Superlattice of three kinds of layer, with ε₁, ε₂, ε₃, ε₄, ε₅, ε₆, ε₇ and ε₈

An infinite stack has layers of kinds A, B and C. A bracket is 1 if the layers that end at i match it, forwards or backwards, and 0 otherwise, where a dot matches any layer. The energy is the sum over i of w = ε₁[B] + ε₂[C] + ε₃[AB] + ε₄[AC] + ε₅[BC] + ε₆[A.C] + ε₇[ACB] + ε₈[B.C]. Bound the least energy per layer, E₀, over all sequences, for (ε₁, ε₂, ε₃, ε₄, ε₅, ε₆, ε₇, ε₈) = (2, 1, −2, 1, 2, −2, 1, −2), (2, 1, −1, 1, 2, 1, −2, −2) and (5, 5, 6, −2, 3, −6, −2, −5).

A sequence is a walk v → v′ on 9 states, the last two symbols, and w(x) is the cost of appending x. For any function u, u(v′) − u(v) telescopes, so E₀ ≥ min [w + u(v′) − u(v)] over all steps. Any cycle's mean cost is an upper bound, and the best u reaches the minimum mean cycle.

For (2, 1, −2, 1, 2, −2, 1, −2), no step is cheaper than appending A to CB, so E₀ ≥ −2 − 2 = −4. Let fₖ(v) = min [w + fₖ₋₁(v′)], with f₀ = 0, be the least cost of k steps from v.

v | w(A) | w(B) | w(C) | f₁ | f₂ | f₃ | f₄
AA | 0 | 0 | 0 | 0 | −2 | −2 | −4
AB | −2 | 2 | 1 | −2 | −2 | −4 | −4
AC | 1 | 5 | −1 | −1 | −2 | −4 | −6
BA | 0 | 0 | 0 | 0 | −2 | −2 | −4
BB | −2 | 2 | 1 | −2 | −2 | −4 | −4
BC | 2 | 4 | −1 | −1 | −2 | −4 | −6
CA | −2 | −2 | 2 | −2 | −4 | −4 | −6
CB | −4 | 0 | 3 | −4 | −4 | −6 | −6
CC | −1 | 2 | 1 | −1 | −3 | −5 | −5

Cutting the walk into free pieces of k steps gives E₀ ≥ min fₖ/k = −4, −2, −2, −3/2. Karp's algorithm finds the cycle (ABACC), which gives E₀ ≤ −6/5, leaving gaps of 60%, 17%, 17%, 6.4%. Gaps are relative to the full range of the energy per layer, from the minimum to the maximum mean cycle, 47/10. Take u = min [fₖ + (6/5)k] over k = 0 to 4. Then no excess Δ = w + u(v′) − u(v) + 6/5 is negative:

v | u | Δ(A) | Δ(B) | Δ(C)
AA | 0 | 6/5 | 2/5 | 0
AB | −4/5 | 0 | 16/5 | 9/5
AC | −6/5 | 9/5 | 23/5 | 0
BA | 0 | 6/5 | 2/5 | 0
BB | −4/5 | 0 | 16/5 | 9/5
BC | −6/5 | 14/5 | 18/5 | 0
CA | −8/5 | 4/5 | 0 | 18/5
CB | −14/5 | 0 | 16/5 | 29/5
CC | −7/5 | 0 | 9/5 | 11/5

Δ vanishes along CC → CA → AB → BA → AC → CC, which repeats (ABACC), so E₀ = (ε₁ + 2ε₂ + 2ε₃ + 2ε₄ + 2ε₆ + 2ε₈)/5 = −6/5. No other cycle ties. A cheapest fault, …(ABACC) ABABACC (ABACC)…, pays 2/5 on BA → AB. Now vary ε₄ alone. As E₀ is concave, certificates at the crossings and limits (not shown) prove the whole table.

a ground state | E₀ | range
(AC) | (1 + 2ε₄)/2 | ε₄ ≤ −9/2
(AAC) | (2ε₄ − 3)/3 | −9/2 ≤ ε₄ ≤ −3
(AACC) | (ε₄ − 3)/2 | −3 ≤ ε₄ ≤ −1
(ABACC) | (2ε₄ − 8)/5 | −1 ≤ ε₄ ≤ 3/2
(AB) | −1 | ε₄ ≥ 3/2

For (2, 1, −1, 1, 2, 1, −2, −2), no step is cheaper than appending A to AB, so E₀ ≥ −1.

v | w(A) | w(B) | w(C) | f₁ | f₂ | f₃ | f₄ | f₅
AA | 0 | 1 | 3 | 0 | 0 | 0 | 0 | 0
AB | −1 | 2 | 4 | −1 | −1 | −1 | −1 | −2
AC | 1 | 2 | 2 | 1 | 0 | −1 | −1 | −1
BA | 0 | 1 | 0 | 0 | 0 | 0 | −1 | −1
BB | −1 | 2 | 1 | −1 | −1 | −1 | −2 | −2
BC | −1 | 4 | −1 | −1 | −2 | −3 | −3 | −3
CA | 1 | −1 | 2 | −1 | −2 | −2 | −2 | −2
CB | 0 | 0 | 3 | 0 | −1 | −1 | −1 | −2
CC | 2 | 2 | 1 | 1 | 1 | 0 | 0 | 0

So E₀ ≥ min fₖ/k = −1, −1, −1, −3/4, −3/5. Karp's algorithm finds the cycle (ABAC), which gives E₀ ≤ −1/4, leaving gaps of 20%, 20%, 20%, 13%, 9.3%. Gaps are relative to the full range, 15/4. Take u = min [fₖ + (1/4)k] over k = 0 to 5. Then no excess Δ = w + u(v′) − u(v) + 1/4 is negative:

v | u | Δ(A) | Δ(B) | Δ(C)
AA | 0 | 1/4 | 1/2 | 3
AB | −3/4 | 0 | 2 | 11/4
AC | −1/4 | 0 | 7/4 | 5/2
BA | 0 | 1/4 | 1/2 | 0
BB | −1 | 1/4 | 9/4 | 0
BC | −9/4 | 0 | 23/4 | 3/2
CA | −3/2 | 11/4 | 0 | 7/2
CB | −3/4 | 1 | 0 | 7/4
CC | 0 | 3/4 | 3/2 | 5/4

Δ vanishes along AC → CA → AB → BA → AC, which repeats (ABAC), so E₀ = (ε₁ + ε₂ + 2ε₃ + 2ε₄ + 2ε₈)/4 = −1/4. No other cycle ties. A cheapest fault, …(ABAC) ABABAC (ABAC)…, pays 1/2 on BA → AB. Now vary ε₅ alone.

a ground state | E₀ | range
(BC) | (3 + 2ε₅)/2 | ε₅ ≤ −9/2
(BCC) | 2ε₅/3 | −9/2 ≤ ε₅ ≤ −3
(BBCC) | (ε₅ − 1)/2 | −3 ≤ ε₅ ≤ −1/3
(ABACBBC) | (2ε₅ − 4)/7 | −1/3 ≤ ε₅ ≤ 9/8
(ABAC) | −1/4 | ε₅ ≥ 9/8

For (5, 5, 6, −2, 3, −6, −2, −5), no step is cheaper than appending A to CC, so E₀ ≥ −2 − 6 = −8.

v | w(A) | w(B) | w(C) | f₁ | f₂ | f₃ | f₄
AA | 0 | 11 | −3 | −3 | −5 | −12 | −18
AB | 6 | 5 | 2 | 2 | −2 | −8 | −12
AC | −2 | 6 | −1 | −2 | −9 | −15 | −18
BA | 0 | 11 | −2 | −2 | −4 | −11 | −17
BB | 6 | 5 | 3 | 3 | −1 | −7 | −11
BC | −4 | 8 | 0 | −4 | −10 | −14 | −17
CA | −6 | 6 | 3 | −6 | −9 | −11 | −18
CB | 0 | 0 | 8 | 0 | −2 | −4 | −11
CC | −8 | 3 | 5 | −8 | −14 | −17 | −19

So E₀ ≥ min fₖ/k = −8, −7, −17/3, −19/4. Karp's algorithm finds the cycle (AACC), which gives E₀ ≤ −9/2, leaving gaps of 27%, 19%, 9.0%, 1.9%. Gaps are relative to the full range, 13. Take u = min [fₖ + (9/2)k] over k = 0 to 4. Then no excess Δ = w + u(v′) − u(v) + 9/2 is negative:

v | u | Δ(A) | Δ(B) | Δ(C)
AA | 0 | 9/2 | 31/2 | 0
AB | 0 | 21/2 | 19/2 | 11/2
AC | −3/2 | 5/2 | 12 | 0
BA | 0 | 9/2 | 31/2 | 1
BB | 0 | 21/2 | 19/2 | 13/2
BC | −1 | 0 | 27/2 | 1/2
CA | −3/2 | 0 | 12 | 15/2
CB | 0 | 9/2 | 9/2 | 23/2
CC | −5 | 0 | 25/2 | 19/2

Δ vanishes along CC → CA → AA → AC → CC, which repeats (AACC), so E₀ = (ε₂ + ε₄ + 2ε₆)/2 = −9/2. No other cycle ties. A cheapest fault, …(AACC) AACAACC (AACC)…, pays 5/2 on AC → CA. Now vary ε₂ alone.

a ground state | E₀ | range
(C) | ε₂ | ε₂ ≤ −16
(ACC) | (2ε₂ − 16)/3 | −16 ≤ ε₂ ≤ −10
(AACC) | (ε₂ − 14)/2 | −10 ≤ ε₂ ≤ 10
(AAC) | (ε₂ − 16)/3 | 10 ≤ ε₂ ≤ 16
(A) | 0 | ε₂ ≥ 16